Ground-state bootstrap of an anharmonic well in a magnetic field

A spinless particle of unit mass and charge moves in ℝ², with ħ = 1, in a uniform field B = 0.5 across the plane. H = ½(p − A)² + V, with A = ½B(−y, x) and
  V = (x² − 2)² + 0.5x + 2y² + 0.5x²y².
Bound the ground energy E₀ on both sides.

Bounds, including those on V and trial energies, are rounded outwards (lower ones down, upper ones up). Widths, growth factors and percentages come from the printed numbers, and keep two significant digits.

Expanded,
  H = 0.5p_x² + 0.5p_y² − 0.25xp_y + 0.25yp_x + x⁴ + 0.5x²y² − 3.96875x² + 2.03125y² + 0.5x + 4.
Means are averaged over the symmetry y → −y with complex conjugation. The equations of motion are
  i[H, x] = p_x + 0.25y
  i[H, y] = p_y − 0.25x
  i[H, p_x] = 0.25p_y − 4x³ − xy² + 7.9375x − 0.5
  i[H, p_y] = −0.25p_x − x²y − 4.0625y
and stationarity gives
  O = y: ⟨p_y⟩ − 0.25⟨x⟩ = 0
  O = p_x: (4⟨p_y⟩ − 64⟨x³⟩ − 16⟨xy²⟩ + 127⟨x⟩ − 8)/16 = 0
  O = xy: ⟨xp_y⟩ + ⟨yp_x⟩ − 0.25⟨x²⟩ + 0.25⟨y²⟩ = 0
  O = xp_x: (16⟨p_x²⟩ + 4⟨xp_y⟩ + 4⟨yp_x⟩ − 64⟨x⁴⟩ − 16⟨x²y²⟩ + 127⟨x²⟩ − 8⟨x⟩)/16 = 0
  O = yp_y: (16⟨p_y²⟩ − 4⟨xp_y⟩ − 4⟨yp_x⟩ − 16⟨x²y²⟩ − 65⟨y²⟩)/16 = 0
No operator lowers the ground energy, so ⟨O†[H, O]⟩ ≥ 0:
  O = x − iy: −⟨xp_y⟩ + ⟨yp_x⟩ + 0.25⟨x²⟩ + 0.25⟨y²⟩ + 1 ≥ 0
  O = p_x + ip_y: (−4⟨p_x²⟩ − 4⟨p_y²⟩ + 64⟨x³p_y⟩ − 16⟨x²yp_x⟩ + 16⟨xy²p_y⟩ − 127⟨xp_y⟩ − 65⟨yp_x⟩ + 8⟨p_y⟩ + 104⟨x²⟩ + 8⟨y²⟩ − 31)/16 ≥ 0
  O = p_x − ip_y: (4⟨p_x²⟩ + 4⟨p_y²⟩ − 64⟨x³p_y⟩ + 16⟨x²yp_x⟩ − 16⟨xy²p_y⟩ + 127⟨xp_y⟩ + 65⟨yp_x⟩ − 8⟨p_y⟩ + 104⟨x²⟩ + 8⟨y²⟩ − 31)/16 ≥ 0
  O = p_x − ix: (−32⟨p_x²⟩ + 8⟨xp_y⟩ − 8⟨yp_x⟩ − 128⟨x⁴⟩ − 32⟨x²y²⟩ + 446⟨x²⟩ + 16⟨y²⟩ − 16⟨x⟩ − 111)/32 ≥ 0
  O = p_y − iy: (−32⟨p_y²⟩ + 8⟨xp_y⟩ − 8⟨yp_x⟩ − 32⟨x²y²⟩ + 16⟨x²⟩ − 130⟨y²⟩ + 81)/32 ≥ 0
Products of x and p are Weyl-ordered.

The lowest Landau level and V ≥ −0.715, which a sum of squares proves, give E₀ ≥ −0.465. With mixed moments, H equals 1 + v†Gv, where the positive pivots of G's Gaussian elimination show that it is a sum of squares:
  v = (p_y, ip_x, ixy, x², iy, x, 1), G = [0.5, −0.108, 0.0083, 0, −0.9968, −0.125, 0; −0.108, 0.5, 0, −0.2448, 0.125, 0.1305, 0.4967; 0.0083, 0, 0.5, −0.0009, 0, −0.00168, 0.0019; 0, −0.2448, −0.0009, 1, 0.0464, 0, −2.014; −0.9968, 0.125, 0, 0.0464, 2.03125, 0.2296, −0.0942; −0.125, 0.1305, −0.00168, 0, 0.2296, 0.05925, 0.00105; 0, 0.4967, 0.0019, −2.014, −0.0942, 0.00105, 4.1273], pivots ≈ 0.50, 0.48, 0.50, 0.87, 0.026, 0.0023, 0.071
So E₀ ≥ 1.

By themselves, squares O†O with O above weight 2 add nothing, since their leading terms can't cancel. They count in the rows that impose both ⟨O†O⟩ ≥ 0 and ⟨O†[H, O]⟩ ≥ 0. The weights are 1 for x and y and 2 for each momentum. The table has the least and greatest ⟨H⟩ that the constraints allow, for all O up to a weight, from exactly checked semidefinite duals. The width between them is relative to E₀ − min V ≈ 3.14.

constraints | free moments | lower | upper | width | seconds
squares only | 16 | 1.08 | none | — | 0.07
both, weight 2 | 13 | 1.08 | 4.24 | 1.0 | 0.1
both, weight 3 | 27 | 2.351 | 4.05 | 0.54 | 0.2
both, weight 4 | 43 | 2.42514 | 3.54 | 0.36 | 0.8
both, weight 5 | 70 | 2.4254502 | 2.42577 | 1.0×10⁻⁴ | 4
both, weight 6 | 99 | 2.42545315 | 2.42545321 | 1.9×10⁻⁸ | 21

A trial state with 46 oscillator states a mode gives E₀ ≤ 2.42545318. With constraints left out at weight 5, each bound's distance from the opposite end of the best interval, [2.42545315, 2.42545318], grows by the factor in brackets:

restriction | lower | upper
momenta appear in no product | 2.368 (×19000) | 4.13 (×5400)
no product of two momenta | 2.42534 (×38) | 3.61 (×3700)
no O above weight 2 mixes variables | 2.4221 (×1100) | 3.63 (×3800)
⟨O†[H, O]⟩ ≥ 0 only to weight 4, stationarity kept | 2.42514 (×110) | 3.54 (×3500)
⟨O†O⟩ only to weight 4 | 2.425440 (×4.4) | 2.445 (×62)

With ⟨H⟩ at most the trial state's energy, the constraints bound other means, beside uncertified values.

mean of | certified at weight 5 | an optimum with squares only
L = xp_y − yp_x | [0.40233, 0.40236] | 0.35
x² + y² | [1.96470, 1.96474] | 2.26
x | [−1.26333, −1.26325] | −0.031
x² − y² | [1.54747, 1.54751] | 1.77
(x² + y²)² | [4.85472, 4.85485] | not fixed

The trial states (x + iy)ᵐ exp(−(x² + y²)/4v) have energies
  m = 0: 0.25/v + 4 − 1.9375v + 3.5v² ≤ 4.393 at v = 0.45
  m = 1: 0.5/v + 3.75 − 3.875v + 10.5v² ≤ 5.105 at v = 0.36
At B = 0, weight 5 and a trial state put the ground energy in [2.414283, 2.414311], so the diamagnetic shift is in [0.0111421, 0.0111702]. Keeping the zero-field state adds B²⟨x² + y²⟩/8 ≈ 0.0614, which is 450% above the shift's upper bound. In other fields, at weight 5:

B | E₀ | ⟨xp_y − yp_x⟩
0.25 | [2.41709, 2.41797] | [0.2007, 0.2010]
0.75 | [2.43927, 2.43945] | [0.6051, 0.6053]
1 | [2.45843, 2.45856] | [0.8096, 0.8098]